A particle in a polyiamond of 18 triangles

·· ·· ▲A ▼B ▲C ▼D ▲E ▼F
▼G ▲H ▼I ▲J ▼K ▲L ·· ··
▲M ▼N ▲O ▼P ▲Q ▼R ·· ··

These equilateral triangles of side 1 are joined along their common edges. Bound the lowest eigenvalue λ₁ of the continuum −∇² with hard walls. How fast do the bounds converge?

Bounds are rounded outwards (lower ones down, upper ones up), and the tabulated levels μ are rounded down. Gaps and errors come from the printed numbers.

The area is 9√3/2, so Faber–Krahn gives λ₁ ≥ 2.331. Along the three lattice directions, chord lengths ℓ are at most (3, 3, 3) in A, B, C, I, J, K and P; (3, 3, 2) in H, L, N, O, Q and R; (3, 3, 1) in D and M. Each chord costs at least π²/ℓ², |∇ψ|² is 2/3 of the three squared derivatives' sum, and no triangle, listed or not, has a smaller Σ1/ℓ² than the first, so λ₁ ≥ (2π²/3)(1/9 + 1/9 + 1/9) ≥ 2.193.

Crouzeix–Raviart functions are linear on each triangle and match only at edge midpoints. Their lowest level μ obeys μu = 16u − 4s, where s sums u over the other edges of an edge's two triangles. By Collatz–Wielandt, the largest s/u for any positive u on the 20 inner edges bounds μ from below:

edge | u | s | s/u ≤
AB | 25 | 48 + 33 = 81 | 3.240
AI | 48 | 25 + 60 + 75 = 160 | 3.334
BC | 33 | 25 + 30 + 54 = 109 | 3.304
CD | 30 | 33 + 54 + 10 = 97 | 3.234
CK | 54 | 33 + 30 + 73 + 44 = 180 | 3.334
DE | 10 | 30 + 3 = 33 | 3.300
EF | 3 | 10 | 3.334
GH | 32 | 60 + 45 = 105 | 3.282
HI | 60 | 48 + 32 + 45 + 75 = 200 | 3.334
HN | 45 | 32 + 60 + 24 + 34 = 150 | 3.334
IJ | 75 | 48 + 60 + 73 + 69 = 250 | 3.334
JK | 73 | 54 + 75 + 69 + 44 = 242 | 3.316
JP | 69 | 75 + 73 + 43 + 39 = 230 | 3.334
KL | 44 | 54 + 73 + 19 = 146 | 3.319
LR | 19 | 44 + 18 = 62 | 3.264
MN | 24 | 45 + 34 = 79 | 3.292
NO | 34 | 45 + 24 + 43 = 112 | 3.295
OP | 43 | 69 + 34 + 39 = 142 | 3.303
PQ | 39 | 69 + 43 + 18 = 130 | 3.334
QR | 18 | 19 + 39 = 58 | 3.223

So μ ≥ 16 − 4×10/3 = 8/3, from AI, CK, EF, HI, HN, IJ, JP and PQ. Liu's bound 1/λ₁ ≤ 1/μ + (0.1893h)² allows for what such functions miss on triangles of side h. With h = 1 it gives λ₁ ≥ 2.434. From above, take a continuous piecewise linear ψ with these values on the lattice with h = 1/2, where dots lie on the wall:

             ·   ·   ·   ·   ·   ·   ·
           ·   7   8   4   1   0   ·
 ·   ·   ·  11  16  12   ·   ·   ·
   ·   4  12  19  19  11   ·
     ·   9  16  18  15   7   ·
   ·   4   8  11  10   7   ·
 ·   ·   ·   ·   ·   ·   ·

With Σψ² = 2939 and Σψψ′ = 7128 over neighbouring pairs, λ₁ ≤ 32(8817 − 7128)/(8817 + 7128) ≤ 3.390. On finer meshes, the same two methods give:

h | edges | μ | lower | upper | gap/upper | time
1/2 | 94 | 2.98115 | 2.9036 | 3.3801 | 14% | 10 ms
1/4 | 404 | 3.0724 | 3.0514 | 3.2022 | 4.7% | 20 ms
1/8 | 1672 | 3.10502 | 3.09963 | 3.14959 | 1.6% | 40 ms
1/16 | 6800 | 3.11683 | 3.11547 | 3.13293 | 0.56% | 0.3 s (also bounding λ₂ to λ₅)

Given λ₂ ≥ 6.9 from the last mesh, Lehmann–Goerisch with 1529 quartic functions narrows this to 3.124051 ≤ λ₁ ≤ 3.124109.

Against λ₁ ≈ 3.12408, halving h divides the lower bound's error by 3.03, 2.97 and 2.84 in turn, and the upper bound's by 3.28, 3.06 and 2.88. The widest corner is 300°, where ψ grows as r^(3/5), so the factor should tend to 2^(6/5) = 2.30 rather than 4.